Casimir inequalities for the spin-1 Heisenberg strip of corner-sharing triangles with pendant spins

Each cell n ∈ ℤ has spins aₙ, bₙ and cₙ of length 1 (ħ = 1), and

H = Σₙ [aₙ·bₙ + bₙ·aₙ₊₁ + aₙ·aₙ₊₁ + bₙ·cₙ].

Bound the ground-state energy per cell, e, in exact rationals by adding angular momenta.

Bounds and percentage ranges are rounded outwards (lower ends down, upper ends up). The gap and percentages come from the printed bounds.

Averaged over n, let x = ⟨aₙ·bₙ + bₙ·aₙ₊₁⟩/2, y = ⟨aₙ·aₙ₊₁⟩ and z = ⟨bₙ·cₙ⟩, so that e = 2x + y + z. A block here is two groups of spins, with one coupling inside each and one between them. The pairs in a group of total length A add up to [A(A + 1) − Σs(s + 1)]/2, and groups of lengths A ≥ B have a scalar product in [−B(A + 1), AB]. A block's lowest level, averaged over its images under the lattice's symmetries, is a linear inequality on the means, and a linear program combines these.

Single bonds give x ≥ −2, y ≥ −2 and z ≥ −2, so e ≥ −4 − 2 − 2 = −8.

Blocks of three spins:
- (a₁ + b₁ + a₂)² ≥ 0 puts its three pairs' sum at or above (0 − 3×2)/2, so 2x + y ≥ −3 (the last optimum had −6).
Then e = (2x + y) + z ≥ −3 − 2 = −5. An optimal point is x = −1, y = −1, z = −2. Such blocks of four, five or six gain nothing in x, y and z alone.

Bring in the uncoupled p = ⟨aₙ·cₙ + cₙ·aₙ₊₁⟩/2, which must cancel in the end:
- With a₁ + c₁ + a₂ of length 0, 1, 2 or 3, 2 b₁·(a₁ + c₁ + a₂) + a₁·c₁ + a₁·a₂ + c₁·a₂ is at least 0 − 3 = −3, −4 − 2 = −6, −6 + 0 = −6 or −8 + 3 = −5, so 4x + y + 2z + 2p ≥ −6.
- With a₁ + a₂ of length 0, 1 or 2, −c₁·(a₁ + a₂) + a₁·a₂ is at least 0 − 2 = −2, −1 − 1 = −2 or −2 + 1 = −1, so y − 2p ≥ −2.
Then e = (1/2)(4x + y + 2z + 2p) + (1/2)(y − 2p) ≥ −3 − 1 = −4. An optimal point is x = −1/4, y = −3/2, z = −2, p = 1/4.

All two-group blocks of up to six among seven consecutive spins (ordered a₁, b₁, c₁, a₂, …), with 13 unknowns, stay at −4. The uncoupled p was picked with hindsight, by trying subsets of the means in this program's certificate.

From above, take products of blocks in which two groups at full length are coupled to their least total spin. The projection theorem gives the moments, and a bond between blocks has their product. Periods of 1, 2 and 3 cells were searched.
- Single spins, repeated every cell: point a₁, c₁ up and b₁ down. Then x = −1, y = 1 and z = −1, so e ≤ −2.
- Pairs, repeated every two cells: couple b₁ with c₁ to a singlet, so that ⟨b₁·c₁⟩ = −2; likewise b₂ with c₂; point a₁ up and a₂ down. Then x = 0, y = −1 and z = −2, so e ≤ −3.
- Up to five spins, repeated every two cells: couple a₁ + b₂ (spin 2) with a₂ + c₂ (spin 2) to a singlet, so that, for example, ⟨a₁·a₂⟩ = −3/2; couple b₁ with c₁ to a singlet, so that ⟨b₁·c₁⟩ = −2. Then x = (3×0 − 3/2)/4 = −3/8, y = (−3/2 + 0)/2 = −3/4 and z = (−2 − 3/2)/2 = −7/4, so e ≤ −13/4 = −3.25.

Numerically, locally translation-invariant density matrices on 7 spins certify e ≥ −3.836 (0.9 s for the best cluster tried), and a matrix-product state of bond dimension 32 certifies e ≤ −3.739 (2 s). The gap between the rational bounds −4 and −13/4 is 0.750, about 20% of |e| ≈ 3.739. By the numerical bounds, the rational lower bound's own error is 21 to 35% of that gap.

The matrix-product state has x = −0.425, y = −1.074, z = −1.816 and p = 0.336 (uncertified). Its excess over −4, which includes its own error, is the sum of each inequality's slack times its multiplier:

inequality | slack | multiplier | product
4x + y + 2z + 2p ≥ −6 | 0.266 | 1/2 | 0.133
y − 2p ≥ −2 | 0.254 | 1/2 | 0.127

These products, from the rounded means, add up to 0.260.